Rydberg blockade on a 9-site patch of the kagome lattice, at detuning Δ = 2

9 atoms sit on a triangular grid of spacing 1 (dots are empty):
 .   .   1   .
   .   .   2
 3   4   5   6
   .   7   .
 .   8   9   .
A radius of 2.3 blockades 26 pairs. No such pair may be doubly excited. In units of half the Rabi frequency, H = −Σ σˣᵢ − Δk on the allowed configurations, where k counts excited atoms and Δ = 2. Bound the lowest energy E₀.

Bounds, including those on Hψ/ψ, ⟨k⟩ and the cliques' levels, are rounded outwards (lower ones down, upper ones up). Widths come from the printed bounds.

Keeping the blockade only inside the cliques {1,2,6}, {3}, {4,5,7,8,9} enlarges the space, which can only lower the energy. Each clique is then a superatom whose drive grows as √size, with lowest level −(2 + √(4 + 4×5))/2 > −3.45, −(2 + √(4 + 4×3))/2 = −3 and −(2 + √(4 + 4×1))/2 > −2.415, so E₀ ≥ −3.45 − 3 − 2.415 = −8.865.

Off-diagonal elements are ≤ 0, so E₀ ≥ min Hψ/ψ for any ψ > 0 (Barta). The N(k) configurations with k excitations leave at most F(k) atoms free to be excited. Take ψ = 1ᵏ. Then Hψ/ψ (last column) is lowest for an excited set that leaves the most free:
k | N | such a set | its free atoms | F | −k − 2k − F ≥
0 | 1 | {} | {1…9} | 9 | −9
1 | 9 | {1} | {3,7,8,9} | 4 | −7
2 | 10 | {3,9} | {1,2} | 2 | −8
3 | 2 | {1,3,9} | {} | 0 | −9
So this ψ gives E₀ ≥ −9.00. From above, ψ = 2.9ᵏ weights the rows by N×8.41ᵏ ≈ 1, 75.7, 707, 1190. The unrounded weights give ⟨k⟩ ≥ 2.563, so E₀ ≤ −(2 + 2/2.9)⟨k⟩ ≤ −6.89.

Now let ψ be any function of k. Barta gives E₀ ≥ −8.24 if every ratio r(k) = ψ(k+1)/ψ(k) has F(k)r(k) ≤ 8.24 − 2k − k/r(k−1). Rounding each down:
  r(0) = 8.24/9 → 0.915
  r(1) = (8.24 − 2 − 1/0.915)/4 → 1.286
  r(2) = (8.24 − 4 − 2/1.286)/2 → 1.342
and finally 8.24 − 6 − 3/1.342 ≈ 0.0045 ≥ 0. This is a tridiagonal eigenproblem with squared off-diagonals (k+1)F(k) = 9, 8, 6. Rayleigh's upper bound replaces F(k) by its mean (k+1)N(k+1)/N(k), giving 9, 2²×10/9 ≈ 4.44, 3²×2/10 ≈ 1.80.

Or each excited atom brings its own factor:
atoms | neighbours | factor | true occupation ≈
1 | 1: {2,4,5,6} | 1.29 | 0.39
3 | 3: {4,5,7,8} | 1.8 | 0.84
2 | 2: {1,4,5,6,7} | 1.29 | 0.38
8 | 8: {3,4,5,7,9} | 0.52 | 0.004
9 | 9: {4…8} | 1.8 | 0.83
6 | 6: {1,2,4,5,7,9} | 0.52 | 0.004
7 | 7: {2…6,8,9} | 0.32 | 0.002
4, 5 | 4: {1,2,3,5…9} | 0.17 | 0.0002
Of the 22 configurations, none is worse than the first of these three:
  {1,7} excited, none free: −4 − 1/1.29 − 1/0.32 ≥ −7.901
  {2,3,9} excited, none free: −6 − 1/1.29 − 2/1.8 ≥ −7.887
  {1,3,9} excited, none free: −6 − 1/1.29 − 2/1.8 ≥ −7.887
So E₀ ≥ −7.901, against −9.00 with one factor.

Barta's and Rayleigh's bounds, each optimized separately, with parameters counted after symmetry and widths relative to the 1.588183 that driving provably gains below −6:
  ψ(k), from the two tridiagonal eigenvalues (3 parameters): [−8.2372, −6.9989], 78%
  a factor per excited atom (8 parameters): [−7.8830, −7.5856], 19%
  × a function of k (10 parameters): [−7.6456, −7.5871], 3.7%
  × a factor per free atom (15 parameters): [−7.5942, −7.5881], 0.38%
  × pair factors at distance 2 in the blockade graph (20 parameters): [−7.588185, −7.588183], <0.001%
  eigenvector (all 22 configurations): [−7.588184, −7.588183]

Eigenvectors also give E₀ ≥ −6.9868 at Δ = 1.75 and −8.2115 at 2.25. By concavity in Δ, the ground state's ⟨k⟩ lies between 4(7.588183 − 6.9868) = 2.405532 and 4(8.2115 − 7.588183) = 2.493268. So a measurement finds one of the 2 maximum independent sets with probability ≥ ⟨k⟩ − 2 ≥ 0.405532 (numerically 0.55).